Which of P, Q, G, T1 and T2 are needed: 9 electrons in 8 orbitals of Si₃⁻ as a straight chain with spacing 2.45 Å

Si₃⁻, as a straight chain with spacing 2.45 Å. It lies along z. We keep 9 electrons in 8 localized ROHF/cc-pVDZ orbitals of the quartet, and freeze the other 34. Filled in the mean field: 1 = σ(Si1–Si2–Si3), 2 = s(Si1), 3 = πy(Si1–Si2–Si3). Half filled: 4 = σ′(Si1–Si2–Si3), 5 = px(Si1) − px(Si3), 6 = py(Si1) − py(Si3). Empty: 7 = πy*(Si1–Si2–Si3), 8 = σ*(Si1–Si2).

H = Σ h_pq E_pq + ½ Σ (pq|rs)(E_pq E_rs − δ_qr E_ps), where E_pq = a_p†a_q + b_p†b_q, and a and b annihilate up and down electrons. Our bounds are for this finite model, defined by these rounded integrals, with h_pq = h_qp, (pq|rs) = (qp|rs) = (rs|pq) and all others zero. Repulsion integrals under 10 were replaced by their mean field. All energies are in millihartree.
h11 = −2375, h22 = −2226, h33 = −1837, h44 = −1936, h55 = −1698, h66 = −1656, h77 = −1753, h88 = −1888, h12 = −107, h14 = −110, h18 = 81, h24 = −110, h28 = −144, h36 = −147, h37 = 150, h48 = 48, h67 = −138
(11|11) = 381, (11|22) = 217, (11|33) = 273, (11|44) = 278, (11|55) = 206, (11|66) = 206, (11|77) = 282, (11|88) = 290, (22|22) = 389, (22|33) = 210, (22|44) = 236, (22|55) = 226, (22|66) = 226, (22|77) = 221, (22|88) = 334, (33|33) = 240, (33|44) = 227, (33|55) = 196, (33|66) = 209, (33|77) = 244, (33|88) = 236, (44|44) = 258, (44|55) = 212, (44|66) = 212, (44|77) = 235, (44|88) = 259, (55|55) = 222, (55|66) = 204, (55|77) = 202, (55|88) = 217, (66|66) = 222, (66|77) = 215, (66|88) = 217, (77|77) = 257, (77|88) = 246, (88|88) = 347
(12|12) = 15, (13|13) = 36, (14|14) = 63, (17|17) = 36, (18|18) = 36, (23|23) = 19, (24|24) = 46, (25|25) = 35, (26|26) = 35, (27|27) = 21, (28|28) = 50, (34|34) = 10, (36|36) = 67, (37|37) = 55, (45|45) = 10, (46|46) = 10, (48|48) = 53, (67|67) = 58, (78|78) = 14
(11|12) = 13, (11|18) = −43, (11|24) = 52, (11|28) = 15, (11|37) = −75, (11|48) = −58, (22|12) = 16, (22|14) = 62, (22|18) = 13, (22|24) = −37, (22|28) = 31, (22|36) = 86, (22|37) = 19, (22|48) = 62, (22|67) = 82, (33|18) = −16, (33|24) = 25, (33|28) = 17, (33|37) = −33, (33|48) = −25, (44|24) = 20, (44|37) = −16, (44|48) = −19, (55|28) = 16, (55|37) = 10, (66|28) = 16, (66|37) = 16, (77|18) = −20, (77|24) = 19, (77|28) = 12, (77|37) = −33, (77|48) = −24, (88|12) = 25, (88|14) = 57, (88|18) = −16, (88|28) = 35, (88|36) = 60, (88|37) = −20, (88|48) = 20, (88|67) = 52
(12|14) = 23, (12|24) = 13, (12|28) = 19, (12|36) = 13, (13|17) = −34, (13|26) = 10, (13|78) = 15, (14|18) = −21, (14|28) = 15, (14|36) = 46, (14|48) = 25, (14|67) = 30, (17|78) = −13, (18|24) = −13, (18|37) = 26, (18|48) = 22, (23|26) = 25, (23|27) = 18, (24|28) = 25, (24|36) = −19, (24|37) = −21, (24|48) = −34, (24|67) = −24, (26|27) = 26, (28|36) = 16, (28|67) = 10, (36|48) = 34, (36|67) = 58, (37|48) = 28, (48|67) = 33

We want the energy E of the lowest quartet to within 3. In which order should the standard conditions be added, and which make others redundant? The variational 2-RDM (two-electron reduced density matrix) lower bound, or bootstrap, is a semidefinite program. Its unknowns are the one- and two-body moments (expectation values), and it minimizes ⟨H⟩ under conditions that the true state meets. The moments that it finds, the minimizer, need not be those of any state. They can be taken real, and averaged over spin rotations and the changes of orbitals' signs that leave H unchanged. For an open shell, averaging over rotations makes the program smaller but the bound weaker. They obey the sum rules ⟨N⟩ = 9, ⟨E_pq N⟩ = 9⟨E_pq⟩ and ⟨S²⟩ = 15/4. The usual conditions are ⟨O†O⟩ ≥ 0 for every O that removes two electrons (the P condition), adds two (Q) or moves one (G), and each splits into a singlet and a triplet block by the spin of O. We start with P alone. We leave aside doublet T2, which is by far the largest block. At each step we try several further conditions, and keep the cheapest that meets the target, or else the cheapest that gains at least two thirds as much as the best.

For orbital 1, say, α1 = a1†a1, β1 = b1†b1, α1′ = 1 − α1, n1 = E11, m1 = 2 − n1, q1 = n1 − 1, S1 is its spin, and z1, s1 and d1 project on zero, single and double occupation. A configuration lists the number of electrons in each orbital. The upper bound comes from a trial state, here the lowest quartet eigenvector, at −10201.628. Its main configurations, with their weights rounded down, are 22121100 95.9%, 22111011 0.80%, 22011111 0.70%, 22101102 0.40%, 22121010 0.35%, 02221110 0.26%. Numbers are computed in floating point unless they are called proved. Proved bounds are rounded outwards. Unproved energies and gains can be off by 1 in their last digit, as we round them so that they add up. Working uses the printed numbers, an expectation value given without working uses the unrounded moments, and a 0 may be a small number rounded.

Step 1. P alone gives −14360.175, which leaves a gap of 4158.547. We show a few of the moments, rounded, in units of 10⁻³. We mostly pick ones that differ a lot from the trial state's, or that a test below depends on.
moment | meaning | trial state | minimizer
m2 | holes in s(Si1) | 11 | −2256
z1 | σ(Si1–Si2–Si3) empty | 6 | −2224
z2 | s(Si1) empty | 5 | −3012
m1m2 | holes in σ(Si1–Si2–Si3) times holes in s(Si1) | 1 | 13725
S1·S2 | spin correlation of σ(Si1–Si2–Si3) and s(Si1) | 0 | −1080
E41 | an electron from σ(Si1–Si2–Si3) to σ′(Si1–Si2–Si3) | −8 | −1888
E42 | an electron from s(Si1) to σ′(Si1–Si2–Si3) | 1 | −22
Against the trial state, the minimizer changes the terms of H that move no electrons by −2114.31. Among the others, it saves most on moving an electron from σ(Si1–Si2–Si3) to σ′(Si1–Si2–Si3) (−1233.84), then an electron from s(Si1) to σ′(Si1–Si2–Si3) (−386.37).

To find the numbered tests, we scan thousands of simple inequalities at the minimizer, and pick a few that it breaks, favouring short ones with a large estimated gain.

(1) This tests a diagonal element of Q on s(Si1), with u = a2†b2†.
⟨u†u⟩ = ⟨α2′β2′⟩ = −3012, which is impossible. The trial state gives 4.8.

(2) An odd number of electrons in σ(Si1–Si2–Si3), s(Si1) and σ′(Si1–Si2–Si3) leaves a net spin. With Y = m1 − m2 + m4 − 1 and T = S1 + S2 − S4, Y + 2Tz is odd, so its square is at least 1, and averaging over rotations gives 3Y² + 4T² ≥ 3.
⟨Y²⟩ = ⟨1 − m1 + 3 m2 − m4 + 2 z1 + 2 z2 + 2 z4 − 2 m1m2 + 2 m1m4 − 2 m2m4⟩ = 1000 − (−1255) + 3(−2256) − 771 + 2(−2224) + 2(−3012) + 2(−228) − 2(13725) + 2(−4183) − 2(1414) = −54856
⟨T²⟩ = ⟨¾ s1 + ¾ s2 + ¾ s4 + 2 S1·S2 − 2 S1·S4 − 2 S2·S4⟩ = ¾(3193) + ¾(3769) + ¾(1227) + 2(−1080) − 2(−567) − 2(−5) ≈ 5126
⟨3Y² + 4T² − 3⟩ = 3(−54856) + 4(5126) − 3000 = −147064, which is impossible. The trial state gives 143.

Erdahl's T1 condition is ⟨O†O + OO†⟩ ≥ 0 for any sum O of products of three annihilators. The three-body terms cancel. T2 is like T1, but for products of a creator followed by two annihilators. Doublet or quartet limits O to that spin.
A condition's cost is its number of Lagrange multipliers: one for an equation or inequality, and r(r + 1)/2 for each spin block with r rows, which makes 6304 for P, Q and G. Its least eigenvalue is that of its matrix at the current minimizer, in the moments' units, with a row for each distinct product of operators. Its gain is the rise in the bound when we add it and solve again.
condition | cost | least eigenvalue | gain
singlet Q | 666 | −3407 | 2643.832
triplet Q | 406 | −1299 | 2472.232
singlet G | 2080 | −15240 | 4008.980
triplet G | 2080 | −6959 | 2818.730
doublet T1 | 14196 | −3439 | 3342.947
quartet T1 | 1596 | −1313 | 2006.923
quartet T2 | 25200 | −7053 | 3320.314
We keep singlet G, and the gap falls to 149.567.

Step 2.
moment | meaning | trial state | minimizer
m1 | holes in σ(Si1–Si2–Si3) | 15 | −336
m4 | holes in σ′(Si1–Si2–Si3) | 26 | 954
z1 | σ(Si1–Si2–Si3) empty | 6 | 352
S1·S2 | spin correlation of σ(Si1–Si2–Si3) and s(Si1) | 0 | −317
E21 | an electron from σ(Si1–Si2–Si3) to s(Si1) | 3 | 347

(3) This tests a diagonal element of T2 on σ(Si1–Si2–Si3) and s(Si1), with u = b1†a1a2, writing (u,v) for ⟨u†v + vu†⟩.
(u,u) = ⟨α1β1′α2 + α1′β1α2′⟩ = ⟨β1′ − α1′β1′ + α1′α2′ − β1′α2′⟩ = −168 − 352 + (−120) − 91 = −731, which is impossible. The trial state gives 1.8.

(4) An odd number of electrons in σ(Si1–Si2–Si3), s(Si1) and πy*(Si1–Si2–Si3) leaves a net spin. With Y = m1 + m2 − n7 + 1 and T = S1 + S2 + S7, Y + 2Tz is odd, so 3Y² + 4T² ≥ 3.
⟨Y²⟩ = ⟨1 + 3 m1 + 3 m2 − n7 + 2 z1 + 2 z2 + 2 d7 + 2 m1m2 − 2 m1n7 − 2 m2n7⟩ = 1000 + 3(−336) + 3(−60) − 412 + 2(352) + 2(124) + 2(25) + 2(−59) − 2(10) − 2(62) = 140
⟨T²⟩ = ⟨¾ s1 + ¾ s2 + ¾ s7 + 2 S1·S2 + 2 S1·S7 + 2 S2·S7⟩ = ¾(−1039) + ¾(−307) + ¾(362) + 2(−317) + 2(−38) + 2(−7) = −1462
⟨3Y² + 4T² − 3⟩ = 3(140) + 4(−1462) − 3000 = −8428, which is impossible. The trial state gives 169.

condition | cost | least eigenvalue | gain
singlet Q | 666 | −291 | 64.938
triplet Q | 406 | −306 | 77.271
triplet G | 2080 | −850 | 97.941
doublet T1 | 14196 | −297 | 113.469
quartet T1 | 1596 | −296 | 86.132
quartet T2 | 25200 | −1024 | 103.528
We keep triplet Q, and the gap falls to 72.296.

Step 3.
moment | meaning | trial state | minimizer
m4 | holes in σ′(Si1–Si2–Si3) | 26 | 538
q3 | excess electrons in πy(Si1–Si2–Si3) | −7 | 449
m2n8 | holes in s(Si1) times electrons in σ*(Si1–Si2) | 9 | 56
E73 | an electron from πy(Si1–Si2–Si3) to πy*(Si1–Si2–Si3) | 48 | −19
E52² | a pair from s(Si1) to orbital 5 | 0 | −356

(5) This tests the amplitude for moving a pair from s(Si1) to orbital 5 with the T1 operators u = a2b2a8 and v = a5b5a8.
(u,u) = ⟨α2β2α8 + α2′β2′α8′⟩ = ⟨α8 + α2′β2′ − α2′α8 − β2′α8⟩ = 24 + (−11) − 23 − 5 = −15, which is already impossible
(v,v) = ⟨α5β5α8 + α5′β5′α8′⟩ = ⟨1 − α5 − β5 − α8 + α5β5 + α5α8 + β5α8⟩ = 1000 − 521 − 521 − 24 + 42 + 1 + 0 = −23, which is already impossible
(u,v) = ⟨a5†b5†b2a2⟩ = −178
For O = u + v, (O,O) = −15 + (−23) + 2(−178) = −394, which is impossible. The trial state gives 17.6.

(6) An odd number of electrons in σ(Si1–Si2–Si3) and πy*(Si1–Si2–Si3) leaves a net spin. With Y = m1 − 2 q3 − n7 + 1 and T = S1 + S7, Y + 2Tz is odd, so 3Y² + 4T² ≥ 3.
⟨Y²⟩ = ⟨5 + 3 m1 − 4 q3 − n7 + 2 z1 − 4 s3 + 2 d7 − 4 m1q3 − 2 m1n7 + 4 q3n7⟩ = 5000 + 3(50) − 4(449) − 89 + 2(−10) − 4(723) + 2(93) − 4(9) − 2(60) + 4(−75) = 83
⟨T²⟩ = ⟨¾ s1 + ¾ s7 + 2 S1·S7⟩ = ¾(69) + ¾(−97) + 2(−20) = −61
⟨3Y² + 4T² − 3⟩ = 3(83) + 4(−61) − 3000 = −2995, which is impossible. The trial state gives 212.

condition | cost | least eigenvalue | gain
singlet Q | 666 | −254 | 45.188
triplet G | 2080 | −75 | 21.157
doublet T1 | 14196 | −257 | 49.213
quartet T1 | 1596 | −23 | 10.912
quartet T2 | 25200 | −110 | 26.546
We keep singlet Q, and the gap falls to 27.108.

Step 4.
moment | meaning | trial state | minimizer
m4 | holes in σ′(Si1–Si2–Si3) | 26 | 247
q3 | excess electrons in πy(Si1–Si2–Si3) | −7 | 195
z2 | s(Si1) empty | 5 | 44
m2n8 | holes in s(Si1) times electrons in σ*(Si1–Si2) | 9 | 75
E73 | an electron from πy(Si1–Si2–Si3) to πy*(Si1–Si2–Si3) | 48 | −5
Against the trial state, the minimizer changes the terms of H that move no electrons by +52.66. Among the others, it saves most on moving an electron from πy(Si1–Si2–Si3) to πy*(Si1–Si2–Si3) (−15.00), then a pair from πy(Si1–Si2–Si3) to πy*(Si1–Si2–Si3) (−11.20), then a pair from s(Si1) to σ*(Si1–Si2) (−7.55).

(7) This tests the amplitude for moving an electron from σ(Si1–Si2–Si3) to σ′(Si1–Si2–Si3) with the T1 operators u = a2a4a8, v = a1a2a8 and w = a1a4a8.
(u,u) = ⟨α2α4α8 + α2′α4′α8′⟩ = ⟨α8 + α2′α4′ − α2′α8 − α4′α8⟩ = 23 + 1 − 20 − 22 = −18, which is already impossible
(v,v) = ⟨α1α2α8 + α1′α2′α8′⟩ = ⟨α8 + α1′α2′ − α1′α8 − α2′α8⟩ = 23 + 9 − 16 − 20 = −4, which is already impossible
(w,w) = ⟨α1α4α8 + α1′α4′α8′⟩ = ⟨α8 + α1′α4′ − α1′α8 − α4′α8⟩ = 23 + 0 − 16 − 22 = −15, which is already impossible
(u,v) = ⟨a4†a1α2′ − a4†a1α8⟩ = 2 − (−3) = 5
(u,w) = ⟨−a2†a1α4′ + a2†a1α8⟩ = −0 + 5 = 5
(v,w) = ⟨−a4†a2α1′ + a4†a2α8⟩ = −2 + (−2) = −4
For O = 2u − v − w, (O,O) = 4(−18) + (−4) + (−15) − 4(5) − 4(5) + 2(−4) = −139, which is impossible. The trial state gives 5.8.

(8) X = β2′ + β5 − α2′ takes integer values, so X(X − 1) ≥ 0.
⟨½X(X − 1)⟩ = ⟨α2′ − α2′β2′ − α2′β5 + β2′β5⟩ = 21 − 44 − 15 + 10 = −28, which is impossible. The trial state gives 0.6.

condition | cost | least eigenvalue | gain
triplet G | 2080 | −29 | 5.883
doublet T1 | 14196 | −33 | 14.294
quartet T1 | 1596 | −23 | 5.361
quartet T2 | 25200 | −37 | 10.845
We keep doublet T1, and the gap falls to 12.814.

Step 5.
moment | meaning | trial state | minimizer
m4 | holes in σ′(Si1–Si2–Si3) | 26 | 187
q3 | excess electrons in πy(Si1–Si2–Si3) | −7 | 101
z2 | s(Si1) empty | 5 | 19
m4n8 | holes in σ′(Si1–Si2–Si3) times electrons in σ*(Si1–Si2) | 35 | 51
E73 | an electron from πy(Si1–Si2–Si3) to πy*(Si1–Si2–Si3) | 48 | 20

(9) This tests the spins and occupations of σ(Si1–Si2–Si3), σ′(Si1–Si2–Si3) and σ*(Si1–Si2) with the T1 operators u = a1a4b8, v = a1b4a8 and w = b1a4a8.
(u,u) = ⟨α1α4β8 + α1′α4′β8′⟩ = ⟨β8 + α1′α4′ − α1′β8 − α4′β8⟩ = 21 + 0 − 3 − 6 = 12
(v,v) = ⟨α1β4α8 + α1′β4′α8′⟩ = ⟨α8 + α1′β4′ − α1′α8 − β4′α8⟩ = 21 + 2 − 8 − 6 = 9
(w,w) = ⟨β1α4α8 + β1′α4′α8′⟩ = ⟨α8 + β1′α4′ − β1′α8 − α4′α8⟩ = 21 + 2 − 3 − 19 = 1
(u,v) = ⟨−a4†b8†b4a8⟩ = −13
(u,w) = ⟨−a1†b8†b1a8⟩ = −6
(v,w) = ⟨−a1†b4†b1a4⟩ = −2
For O = u + v + w, (O,O) = 12 + 9 + 1 + 2(−13) + 2(−6) + 2(−2) = −20, which is impossible. The trial state gives 7.2.

(10) This tests a diagonal element of T2 on s(Si1) and σ*(Si1–Si2), with u = b2†a2a8.
(u,u) = ⟨α2β2′α8 + α2′β2α8′⟩ = ⟨α2′ − α2′β2′ − α2′α8 + β2′α8⟩ = 8 − 19 − 7 + 4 = −14, which is impossible. The trial state gives 0.4.

condition | cost | least eigenvalue | gain
triplet G | 2080 | −14 | 3.515
quartet T1 | 1596 | −7.9 | 1.610
quartet T2 | 25200 | −19 | 5.190
We keep triplet G, and the gap falls to 9.299.

We stop here, at our limit of five steps.

The bound falls short of the target.

T2′ extends T2 by letting each of its two squares add its own single annihilators, on any of the same orbitals, to O.
We are left with singlet P, triplet P, singlet G, triplet Q, singlet Q, doublet T1 and triplet G, which cost 20500 and leave 9.299. For comparison, P, Q and G leave 21.225, and all nine blocks leave 7.575. Adding all of T2′ to those, at a cost of 164856, would leave 1.356.

For the member of the multiplet with Sz = S, which S₊ annihilates, instead of the average over rotations, P, Q and G alone would cost 18200 and leave an energy gap of 4.969.

For the conditions that we kept, the Lagrange multipliers write H as a constant plus terms with nonnegative expectation values (a sum-of-squares certificate, too long to print). Rounding them and the trial state, checking in exact arithmetic and rounding the result outwards proves −10210.927 ≤ E ≤ −10201.628.
Evaluating the certificate in the trial state shows where the remaining gap is, rounded so as to add up: 0.148 in singlet P, 3.426 in singlet G, 0.457 in triplet Q, 1.261 in singlet Q, 3.364 in doublet T1 and 0.643 in triplet G. The other condition has under 0.001.